A local energy with a node for a linear rotor in an axial field

(a) A linear rotor has H = L² + V with V = −2 cos θ + cos²θ, in units of its rotational constant. E₀ < E₁ < … are its levels with L_z = 2. Bound the excited level E₁.
(b) As in (a), with V = −4 cos θ + cos²θ.

Bounds are rounded outwards (lower ones down, upper ones up). Gaps and percentages come from the rounded numbers as printed.

(a) Writing ψ = f(θ) sin²θ e^(2iϕ) turns H into −∇² + V on f, where ∇²f = f″ + 5f′ cot θ, with weight sin⁵θ, and V gains the constant 6. With c = cos θ ∈ [−1, 1] and the constant 6 included, V = c² − 2c + 6.

Let ξ = P exp(−∫W dθ) have one node in 0 < θ < π. States that vanish at ξ's node form a subspace of codimension one, on which Barta's argument works on each side, so E₁ ≥ inf U with U = Hξ/ξ = V + div W − W² + (2WP′ − ∇²P)/P and div W = W′ + 5W cot θ. W is chosen to cancel the pole, and primes mean d/dθ.

Take P = c − 1/16 and W = (16/85) sin θ. Then
  2WP′ − ∇²P = 32c²/85 + 6c − 32/85 = (32c/85 + 512/85)(c − 1/16)
  V + div W − W² = 7481c²/7225 − 74c/85 + 43094/7225
  U = 7481c²/7225 − 42c/85 + 86614/7225
  U − 95/8 = 7481c²/7225 − 42c/85 + 6537/57800 = (7481/7225)(c − 1/4)² + (341c/14450 + 329/6800) ≥ 0
so E₁ ≥ 95/8 > 11.87.

Upper bound. The eigenvalues of H on any two-dimensional subspace, its Ritz values, lie above E₀ and E₁ in turn. Take φ = 1 and the orthogonal χ = c. Matrix elements are taken as (g, Hh) = ∫(g′h′ + Vgh). Averaging over the normalized measure, ⟨cⁿ⁺²⟩/⟨cⁿ⟩ = (n + 1)/(n + 7) and odd moments vanish, so ⟨c²⟩ = 1/7 and ⟨c⁴⟩ = 1/21. Then
  (φ, Hφ) = ⟨c² − 2c + 6⟩ = 1/7 + 6 = 43/7
  (φ, Hχ) = ⟨c³ − 2c² + 6c⟩ = −2/7
  (χ, Hχ) = ⟨c⁴ − 2c³ + 5c² + 1⟩ = 1/21 + 5/7 + 1 = 37/21
  ‖χ‖² = ⟨c²⟩ = 1/7
The Ritz values solve (E − 43/7)(E − 37/3) = 4/7, so E₀ ≤ 194/21 − √((65/21)² + 4/7) < 6.06 and E₁ ≤ 194/21 + √((65/21)² + 4/7) < 12.43.

So 11.87 ≤ E₁ ≤ 12.43, a gap of 8.9% of the spacing E₁ − E₀ (6.27). Numerically (uncertified) E₁ ≈ 12.326. On the same scale the lower bound misses it by 7.3%, and the upper by 1.7%.

(b) With c = cos θ ∈ [−1, 1] and the constant 6 included, V = c² − 4c + 6.

Take P = c − 1/6 and W = (18/35) sin θ. Then
  2WP′ − ∇²P = 36c²/35 + 6c − 36/35 = (36c/35 + 216/35)(c − 1/6)
  V + div W − W² = 1549c²/1225 − 32c/35 + 7026/1225
  U = 1549c²/1225 + 4c/35 + 14586/1225
  U − 5833/490 = 1549c²/1225 + 4c/35 + 1/350 = (1549/1225)(c + 70/1549)² + 149/542150 ≥ 0
so E₁ ≥ 5833/490 > 11.90.

Upper bound. Take φ = 1 and the orthogonal χ = c. Averaging over the normalized measure, ⟨cⁿ⁺²⟩/⟨cⁿ⟩ = (n + 1)/(n + 7) and odd moments vanish, so ⟨c²⟩ = 1/7 and ⟨c⁴⟩ = 1/21. Then
  (φ, Hφ) = ⟨c² − 4c + 6⟩ = 1/7 + 6 = 43/7
  (φ, Hχ) = ⟨c³ − 4c² + 6c⟩ = −4/7
  (χ, Hχ) = ⟨c⁴ − 4c³ + 5c² + 1⟩ = 1/21 + 5/7 + 1 = 37/21
  ‖χ‖² = ⟨c²⟩ = 1/7
The Ritz values solve (E − 43/7)(E − 37/3) = 16/7, so E₀ ≤ 194/21 − √((65/21)² + 16/7) < 5.80 and E₁ ≤ 194/21 + √((65/21)² + 16/7) < 12.69.

So 11.90 ≤ E₁ ≤ 12.69, a gap of 12% of the spacing E₁ − E₀ (6.52). Numerically (uncertified) E₁ ≈ 12.308. On the same scale the lower bound misses it by 6.3%, and the upper by 5.9%.